Slowest relaxation of a stirred mixture of 3 species

N particles react by
2A ⇌ 2C, k = 3 forward, 12 back
A + B ⇌ 2C, k = 3 forward, 18 back
A + C ⇌ B + C, k = 6 forward, 4 back
A + C ⇌ 2C, k = 1 forward, 2 back
at rates k·nn′/N, or k·n(n − 1)/N for like reactants. Bound the master equation's least nonzero decay rate Δ, over all compositions, as N → ∞.

All bounds are rounded outwards (lower ones down, upper ones up). The percentage width comes from the printed bounds.

Write dp/dt = −Hp/N. Detailed balance holds at A:B:C = 2:3:1, so H is similar to a sum of positive terms hᵢⱼ, one for each pair of particles. Two particles: H = [[6,0,0,0,−24], [0,3,0,0,−36], [0,0,7,−4,−4], [0,0,−6,4,0], [−6,−3,−1,0,64]] on AA,AB,AC,BC,CC; and H = 0 on any other pair. So a pair term has norm at most 68.048.

Upper bounds. The fractions obey a′ = −6a² − 3ab − 7ac + 4bc + 44c², b′ = −3ab + 6ac − 4bc + 18c², c′ = 6a² + 6ab + ac − 62c². Near an equilibrium, linear observables are eigenfunctions up to an error of order 1/√N, so each nonzero eigenvalue x of the linearized dynamics is at least Δ. Among the species present, its matrix is minus the Jacobian. For absent species it is instead minus the rate matrix of one such particle in that background, which counts as lost when a reaction leaves two of them. For example, by composition A:B:C,
0:1:0 has [[3,0,0], [0,0,0], [0,0,4]], x(x − 3)(x − 4) = 0, so Δ ≤ 3.
2:3:1 has [[40,2,−86], [3,10,−36], [−43,−12,122]]/6, x(3x² − 86x + 197) = 0, so Δ ≤ (43 − √1258)/3 ≤ 2.511.

Lower bounds. H² sums products of pair terms that coincide (≥ 0), share one particle (T) or are disjoint (R ≥ 0). If T + tR ≥ κH for n particles and some fixed t, averaging over the n-subsets of N particles gives T + tR(n − 3)/(N − 3) ≥ κH(N − 2)/(n − 2). For large N the left side is at most H², so Δ ≥ κ/(n − 2). For n = 3, κ is the least generalized eigenvalue away from the zero mode. On the class of connected states on which H acts:
AAA,AAB,AAC,ABB,ABC,ACC,BBC,BCC,CCC: H = [[18,0,0,0,0,−24,0,0,0], [0,12,0,0,0,−36,0,−24,0], [0,0,20,0,−4,−4,0,0,−72], [0,0,0,6,0,0,0,−36,0], [0,0,−12,0,14,0,−8,−4,−108], [−18,−6,−2,0,0,78,0,−8,−12], [0,0,0,0,−6,0,8,0,0], [0,−6,0,−6,−1,−12,0,72,0], [0,0,−6,0,−3,−2,0,0,192]], T = [[216,0,0,0,0,−624,0,192,288], [0,90,0,0,0,−540,0,−48,432], [0,0,554,0,52,−12,32,48,−9744], [0,0,0,18,0,432,0,−396,0], [0,0,156,0,386,216,−88,−60,−14148], [−468,−90,−6,48,36,2354,0,−968,−2244], [0,0,72,0,−66,0,32,0,648], [216,−12,36,−66,−15,−1452,0,1212,180], [36,12,−812,0,−393,−374,24,20,24588]], κ = −2.615
That proves nothing.

Lower bounds on Δ as n grows. Knabe's version uses only the n-particle gap ε and the pair term's norm, and the other columns are κ/(n − 2):
n | largest matrix | gap ε of H ≥ | Knabe (ε − 68.048)/(n − 2) | t = 0 | t = 1 | t = 100 | seconds
3 | 9 | 1.351 | none | fails (≈ −2.6) | fails (≈ −2.6) | fails (≈ −2.6) | 0.01
4 | 14 | 2.378 | none | fails (≈ −1.9) | fails (≈ −1.8) | fails (≈ −0.56) | 0.01
5 | 20 | 3.653 | none | fails (≈ −1.5) | fails (≈ −1.3) | 0.282 | 0.02
7 | 35 | 6.965 | none | fails (≈ −1.1) | fails (≈ −0.63) | 1.36 | 0.02
10 | 65 | 13.66 | none | fails (≈ −0.67) | fails (≈ −0.0081) | 2.16 | 0.03
15 | 135 | 26.66 | none | fails (≈ −0.27) | 0.679 | 2.474 | 0.08
25 | 350 | 55.11 | none | 0.130 | 1.41 | 2.500 | 0.9

So 2.500 ≤ Δ ≤ 2.511, a width of 0.44% of the upper bound. A worst state (uncertified) at n = 25, t = 100 has mean composition 34:50:16%, against 33:50:17% for the best equilibrium above.